A dilute three-dimensional Bose gas with one repulsive step

Spinless bosons fill space, with ħ = mass = 1 and a pair potential v(r) that is 1 up to r = 1 and 0 beyond. We bound the ground-state energy per particle, e, in the thermodynamic limit, at the densities n = 0.0002, n = 5×10⁻⁸, n = 5×10⁻¹¹ and n = 5×10⁻¹⁹.

Bounds on e are rounded outwards (lower ones down, upper ones up), and the gaps between them come from the printed numbers. Each k² is rounded down.

Solve ∇²f = vf outwards, with sinh(κr)/r and cosh(κr)/r, κ = √v: κ = 1 gives f′/f = 0.3130 at r = 1. Matching 1 − a/r gives the scattering length a = 0.3130/1.313 = 0.2384. Energies marked * are in units of the dilute limit, 2πna. The mean field would give e* ≤ 1.399.

Dyson's lemma. If −∇²f + vf = k²f has f > 0 and f′ ≥ 0 up to R, then integrating along rays in the other particles' Voronoi cells gives H ≥ k²X/2, where X counts the particles with a neighbour within R. The others form a packing, so their share is at most √2/(nR³) (Hales), and e ≥ k²(1 − share)/2.

From above, take such an f with f′(b) just above 0, scaled to 1 from b on. Its product over pairs has e = (n/2)∫g(v − ½∇²ln f) (Jackson–Feenberg). The bracket is nonnegative, and as f ≤ 1 the pair distribution obeys g ≤ f²/(1 − h)², with h = n∫(1 − f²). So e ≤ e₂/(1 − h)², where e₂ = (n/2)∫(f′² + vf²).

Quantity | n = 0.0002 | n = 5×10⁻⁸ | n = 5×10⁻¹¹ | n = 5×10⁻¹⁹
na³ | 2.71×10⁻⁶ | 6.77×10⁻¹⁰ | 6.77×10⁻¹³ | 6.77×10⁻²¹
R | 24 | 370 | 4100 | 1.9×10⁶
k² | 0.0000526 | 1.41×10⁻⁸ | 1.03×10⁻¹¹ | 1.04×10⁻¹⁹
packed share | 0.512 | 0.5584 | 0.410 | 0.4124
e* ≥ | 0.0428 | 0.0415 | 0.0405 | 0.0407
b | 8 | 150 | 1500 | 600000
h | 0.00774 | 0.000676 | 0.0000676 | 1.08×10⁻⁷
e₂* | 1.03685 | 1.0019 | 1.0002 | 1.0000
e* ≤ | 1.0531 | 1.0033 | 1.0004 | 1.0001

Cells (Lieb–Yngvason). In Neumann cells of side ℓ, keep a share η of the kinetic energy, with gap Δ = ηπ²/(2ℓ²), and turn the rest into UX, with U = (1 − η)k²/2. In the constant state |0⟩ of p particles, let q be the chance that a pair is within R, and q₀ ≤ 1 its value without walls. Then ⟨X⟩ ≥ x = p(q/q₀)(1 − (1 − q₀)^(p−1)), and counting pairs gives ⟨X²⟩/⟨X⟩ ≤ w = min(p, p(p − 1)q[2 + (p − 2)(4q₀ + (p − 3)q)]/x). Since X ≥ X|0⟩⟨0|X/⟨X⟩, the cell's energy Eₚ is at least the smaller root of E² − (Δ + Uw)E + ΔUx, and E₁ = 0. If Eₚ ≥ μp − c up to a p at which Eₚ ≥ μp, superadditivity extends that to all p, and e ≥ μ − c/(nℓ³). The tables show a few p, and their x, w and Eₚ* use unrounded inputs.

n = 0.0002: ℓ = 25, R = 8.1, k² = 0.00142 and η = 0.4 give Δ* = 10.5, U* = 1.42 and q = 0.09606. Take μ* = 0.3572.
p | 2 | 6 | 10
x | 0.1921 | 2.170 | 5.052
w | 2.000 | 6.000 | 10.00
Eₚ* | 0.2187 | 1.893 | 3.574
Eₚ* − μ*p | −0.4957 | −0.2502 | 0.002
The worst of all p ≤ 10 is p = 2, so e* ≥ 0.3572 − 0.4957/3.125, which certifies 0.198.

n = 5×10⁻⁸: ℓ = 520, R = 91, k² = 9.53×10⁻⁷ and η = 0.21 give Δ* = 51.2, U* = 5.03 and q = 0.01829. Take μ* = 0.8038.
p | 2 | 3 | 7 | 13 | 19
x | 0.03657 | 0.1085 | 0.7262 | 2.526 | 5.192
w | 2.000 | 2.114 | 2.977 | 5.647 | 10.24
Eₚ* | 0.1540 | 0.4549 | 2.956 | 9.238 | 15.29
Eₚ* − μ*p | −1.4536 | −1.9565 | −2.6706 | −1.2114 | 0.0178
The worst of all p ≤ 19 is p = 7, so e* ≥ 0.8038 − 2.6706/7.0304, which certifies 0.423.

n = 5×10⁻¹¹: ℓ = 7200, R = 790, k² = 1.45×10⁻⁹ and η = 0.12 give Δ* = 153, U* = 8.52 and q = 0.004875. Take μ* = 1.187.
p | 2 | 9 | 18 | 35 | 51
x | 0.009751 | 0.3443 | 1.428 | 5.302 | 10.89
w | 2.000 | 2.406 | 3.683 | 8.621 | 16.62
Eₚ* | 0.07475 | 2.625 | 10.71 | 36.32 | 60.58
Eₚ* − μ*p | −2.29925 | −8.058 | −10.656 | −5.225 | 0.043
The worst of all p ≤ 51 is p = 18, so e* ≥ 1.187 − 10.656/18.6624, which certifies 0.616.

n = 5×10⁻¹⁹: ℓ = 6.7×10⁶, R = 220000, k² = 6.71×10⁻¹⁷ and η = 0.026 give Δ* = 3820, U* = 43.6 and q = 0.0001429. Take μ* = 1.789.
p | 2 | 75 | 150 | 382 | 613
x | 0.0002858 | 0.7887 | 3.159 | 20.22 | 51.25
w | 2.000 | 2.809 | 5.254 | 23.45 | 58.17
Eₚ* | 0.01219 | 33.63 | 134.5 | 842.3 | 1927
Eₚ* − μ*p | −3.56581 | −100.545 | −133.85 | 158.902 | 830.343
The worst of all p ≤ 613 is p = 150, so e* ≥ 1.789 − 133.85/150.3815, which certifies 0.898.

Result | n = 0.0002 | n = 5×10⁻⁸ | n = 5×10⁻¹¹ | n = 5×10⁻¹⁹
e* ≥, cells reoptimized for Temple's Ux(Δ − Uw)/(Δ − Ux) | 0.173 | 0.396 | 0.606 | 0.897
best gap/upper bound | 81% | 58% | 38% | 10%